Four estimates tested against bounds for two bosons and an impurity on a square

The bonds ⟨ij⟩ are 1–2, 1–4, 2–3, 3–4. Two bosons hop with amplitude −t and an impurity with −t′. Two bosons on one site have energy U, and each boson on the impurity's site adds V. On which side of the lowest eigenvalue E₀ do the usual estimates from three moments of a state φ fall?
  (a) t = 1; t′ = 3; U = 8; V = 2; φ is spread over all configurations
  (b) t = 2; t′ = 4; U = −2; V = 3; φ is built from a configuration of lowest energy

Bounds are rounded outwards (lower ones down, upper ones up), while estimates and Ritz values are rounded to the nearest. Percentages come from the rounded numbers as printed.

(a) Let ψ depend on the particles' sites, in the order named. No off-diagonal element is positive, so by Perron–Frobenius some ground state is nonnegative and has every symmetry. Up to the site permutations (1 2 3 4) and (1 3), and exchanging the bosons, the amplitudes (with their weights) are ψ₁ on [1,1,1] (4), ψ₂ on [1,1,2] (8), ψ₃ on [1,1,3] (4), ψ₄ on [1,2,1] (16), ψ₅ on [1,2,3] (16), ψ₆ on [1,3,1] (8), ψ₇ on [1,3,2] (8). The weight w counts the configurations that share an amplitude. H is symmetric for the squared norm Σ wψ², and ⟨H⟩ = Σ wψ(Hψ)/Σ wψ². On the amplitudes, H acts as
  (Hψ)₁ = 12ψ₁ − 6ψ₂ − 4ψ₄
  (Hψ)₂ = −3ψ₁ + 8ψ₂ − 3ψ₃ − 2ψ₄ − 2ψ₅
  (Hψ)₃ = −6ψ₂ + 8ψ₃ − 4ψ₅
  (Hψ)₄ = −ψ₁ − ψ₂ − ψ₄ − 3ψ₅ − ψ₆ − ψ₇
  (Hψ)₅ = −ψ₂ − ψ₃ − 3ψ₄ − 3ψ₅ − ψ₆ − ψ₇
  (Hψ)₆ = −2ψ₄ − 2ψ₅ + 2ψ₆ − 6ψ₇
  (Hψ)₇ = −2ψ₄ − 2ψ₅ − 6ψ₆

φ = (1, 1, 1, 1, 1, 1, 1) has Hφ = (2, −2, −2, −8, −10, −8, −10) and H²φ = (68, 20, 36, 56, 76, 80, 84). Its means of H, H² and H³ are −448/64, 4000/64, −31232/64, so its energy is η = −7, with variance σ² = 27/2 and third central moment κ = 277/2. In the span of φ and Hφ, the Ritz values are η + y ± √(y² + σ²) with y = κ/(2σ²), here −101/54 ± √(76729/2916 + 27/2) ≈ −8.180, 4.439, and φ's squared overlap with the lower state is p = [1 + y/√(y² + σ²)]/2 ≈ 0.906.

For any positive ψ, the lowest level is a weighted average of the entry-by-entry ratios Hψ/ψ, as the overlap of ψ with that nonnegative ground state shows. So the least ratio is a lower bound (Barta), while ⟨H⟩ is an upper bound. ψ = (13, 17, 19, 40, 50, 52, 59) gives Hψ = (−106, −140, −150, −331, −417, −430, −492), with ratios of about −8.15, −8.24, −7.89, −8.275, −8.34, −8.27, −8.34. The least gives E₀ ≥ −8.34, and ⟨H⟩ = (−5512 − 19040 − 11400 − 211840 − 333600 − 178880 − 232224)/(676 + 2312 + 1444 + 25600 + 40000 + 21632 + 27848) ≤ −8.3045.

Hence −8.34 ≤ E₀ ≤ −8.3045, a gap of 0.43% of the trial energy's depth below the best unsymmetrized configuration (at 0). Numerically (uncertified) E₀ ≈ −8.3048, so the lower bound has over 99% of the slack.

Set against that enclosure, the estimates from φ (with the Ritz values and p unrounded) are
  Weinstein, η − σ: −10.674, below E₀
  Temple, η − σ²/(β − η) with the upper Ritz value for β: −8.180, above E₀
  Davidson, which multiplies the lower Ritz value's gain on η by 2 − p: −8.290, above E₀
  connected moments, η − σ⁴/κ: −8.316, undecided
Temple's formula has returned the lower Ritz value, an upper bound: it needs a β that is at most the second level.

(b) Now
  (Hψ)₁ = 4ψ₁ − 8ψ₂ − 8ψ₄
  (Hψ)₂ = −4ψ₁ − 2ψ₂ − 4ψ₃ − 4ψ₄ − 4ψ₅
  (Hψ)₃ = −8ψ₂ − 2ψ₃ − 8ψ₅
  (Hψ)₄ = −2ψ₁ − 2ψ₂ − ψ₄ − 4ψ₅ − 2ψ₆ − 2ψ₇
  (Hψ)₅ = −2ψ₂ − 2ψ₃ − 4ψ₄ − 4ψ₅ − 2ψ₆ − 2ψ₇
  (Hψ)₆ = −4ψ₄ − 4ψ₅ + 3ψ₆ − 8ψ₇
  (Hψ)₇ = −4ψ₄ − 4ψ₅ − 8ψ₆

φ = (0, 1, 0, 0, 0, 0, 0) has Hφ = (−8, −2, −8, −2, −2, 0, 0) and H²φ = (0, 84, 48, 30, 36, 16, 16). Its means of H, H² and H³ are −16/8, 672/8, −4992/8, so η = −2, with σ² = 80 and κ = −136. The Ritz values are −57/20 ± √(289/400 + 80) ≈ −11.835, 6.135, and p ≈ 0.453.

ψ = (36, 52, 58, 35, 45, 35, 39) gives Hψ = (−552, −800, −892, −539, −688, −527, −600), with ratios of about −15.33, −15.38, −15.38, −15.4, −15.29, −15.06, −15.38. The least gives E₀ ≥ −77/5 = −15.4, and ⟨H⟩ = (−79488 − 332800 − 206944 − 301840 − 495360 − 147560 − 187200)/(5184 + 21632 + 13456 + 19600 + 32400 + 9800 + 12168) ≤ −15.3290.

Hence −15.4 ≤ E₀ ≤ −15.3290, a gap of 0.53% of the trial energy's depth below the best unsymmetrized configuration (at −2). Numerically E₀ ≈ −15.3296, so the lower bound has over 99% of the slack.

Set against that enclosure, the estimates from φ (with the Ritz values and p unrounded) are
  Weinstein: −10.944, above E₀
  Temple: −11.835, above E₀
  Davidson: −17.217, below E₀
  connected moments: 45.059, above E₀
Weinstein's interval η ± σ always holds some level, but here not the lowest.